Stability against breakup of a negative biexciton with hole mass 5 and electron mass 1

Five point charges move in continuous three-dimensional space, with H = Σ pᵢ²/2mᵢ + Σᵢ<ⱼ qᵢqⱼ/rᵢⱼ and ħ = 1. Particles 1 to 5 have charges +1, +1, −1, −1, −1 and masses 5, 5, 1, 1, 1. E is the bottom of the spectrum, at zero total momentum. No exclusion principle is imposed, as if identical particles were bosons or all had different internal states. Labels such as 13 name groups of particles. Is there a bound state, and by how much?

All bounds are rounded outwards (lower ones down, upper ones up), with T and the required −V rounded up. Percentages come from the printed numbers and, except the first trial function's, are rounded down.

By the HVZ theorem the continuum starts at the lowest breakup into two fragments. A trial energy proves binding only against lower bounds on those. A fragment with no attraction counts as 0, and a pair with attraction −g/r and ν = 1/mᵢ + 1/mⱼ has −g²/(2ν). Triples are bounded below by a verified local energy (Barta) or by their pairs, and quadruples by a splitting into triples or by H₂'s clamped-nuclei curve. Upper bounds come from Gaussians or from their own breakups. Rounded outwards:
13, 14, 15, 23, 24, 25: g = 1, ν = 1.2, energy [−0.41667, −0.41666]
123, 124, 125: [−0.45247, −0.45077], at least 8.1% below its pair 13
134, 135, 145, 234, 235, 245: [−0.43894, −0.43649], at least 4.7% below its pair 13
1234, 1235, 1245: [−0.94994, −0.88107]
1345, 2345: [−0.62596, −0.43649]

The breakups, up to symmetry, are:
fragments | their charges | energy
1234 + 5 | 0, −1 | [−0.94994, −0.88107]
134 + 25 | −1, 0 | [−0.85561, −0.85315]
123 + 45 | +1, −2 | [−0.45247, −0.45077]
1345 + 2 | −2, +1 | [−0.62596, −0.43649]
345 + 12 | −3, +2 | 0
The lowest is 1234 + 5.

A first trial function is exp(−Σ aᵢⱼrᵢⱼ²), with a₁₃ = a₁₄ = a₁₅ = a₂₃ = a₂₄ = a₂₅ = 0.053 and the rest zero. Its kinetic energy is (3/2)Σaν ≈ (3/2)(6 × 0.053 × 1.2) ≈ 0.572. Each ⟨1/r⟩ is √(8/(πΩ)), where Ω is the pair's resistance in a network of conductances aᵢⱼ: Ω₁₂ = 12.58, Ω₁₃ = Ω₁₄ = Ω₁₅ = Ω₂₃ = Ω₂₄ = Ω₂₅ = 12.58, Ω₃₄ = Ω₃₅ = Ω₄₅ = 18.87. The potential energy is 0.4499 − 6 × 0.4499 + 3 × 0.3674 ≈ −1.147. The total, about −0.575, is 39% short of −0.94994.

Sums of such Gaussians, symmetrized and with every aᵢⱼ locally optimized as a random search adds terms, under a growing cap on their widths, give in ball arithmetic the upper bounds U. Margins are relative, and rounded down.
Gaussians | U | margin below −0.94994 | below −0.88107 (no proof) | seconds
1 | −0.831 | −12.6% | −5.69% | 0.04
4 | −0.921 | −3.05% | 4.53% | 0.2
12 | −0.947 | −0.310% | 7.48% | 1.1
35 | −0.95277 | 0.297% | 8.13% | 3.2
100 | −0.95361 | 0.386% | 8.23% | 12
300 | −0.95370 | 0.395% | 8.24% | 70

U first passes −0.94994 with 35 Gaussians. The system is bound, by at least 0.00376. A separate splitting of H into triples gives E ≥ −1.6178, so the binding energy is at most 0.737.

In the last trial state (⟨1/r⟩ is rounded so as to raise the energy, and ⟨r⟩ is uncertified):
pairs | qᵢqⱼ | ⟨1/r⟩ | ⟨r⟩ | ⟨r⟩ of the pair alone
12 | +1 | 0.45371 | 2.66 | –
13, 14, 15, 23, 24, 25 | −1 | 0.56134 | 2.81 | 1.80
34, 35, 45 | +1 | 0.33565 | 3.92 | –
Its potential energy is thus V ≤ −1.9073, and its kinetic energy is found to be T ≤ 0.46770/m₁ + 0.46770/m₂ + 0.25555/m₃ + 0.25555/m₄ + 0.25555/m₅. For other masses the same state, best dilated, gives E ≤ −V²/(4T). That proves binding if it's below each breakup whose fragments don't have opposite charges, since a 1/r tail binds any that do. For a fragment of three or more, lighter particles keep the lower bound, and ones f times as heavy at worst multiply it by f. For example:
change | T | E ≤ | those breakups ≥ | verdict
m₁ × 0.97 | 0.95663 | −0.9506 | −0.9500 (1234 + 5) | bound
m₁ × 1.03 | 0.95101 | −0.9562 | −0.9785 (1234 + 5) | undecided
m₃ × 0.97 | 0.96164 | −0.9457 | −0.9500 (1234 + 5) | undecided
m₃ × 1.03 | 0.94629 | −0.9610 | −0.9785 (1234 + 5) | undecided
m₁ and m₂ × 0.97 | 0.95952 | −0.9478 | −0.9500 (1234 + 5) | undecided
m₁ and m₂ × 1.03 | 0.94829 | −0.9590 | −0.9785 (1234 + 5) | undecided
m₃, m₄ and m₅ × 0.97 | 0.97745 | −0.9304 | −0.9500 (1234 + 5) | undecided
m₃, m₄ and m₅ × 1.03 | 0.93141 | −0.9764 | −0.9785 (1234 + 5) | undecided
At the original masses it's enough that −V ≥ 1.9037 > √(4 × 0.95373 × 0.94994). The repulsions add up to at most 1.461 and can only raise thresholds, so they could all be 0.24% stronger.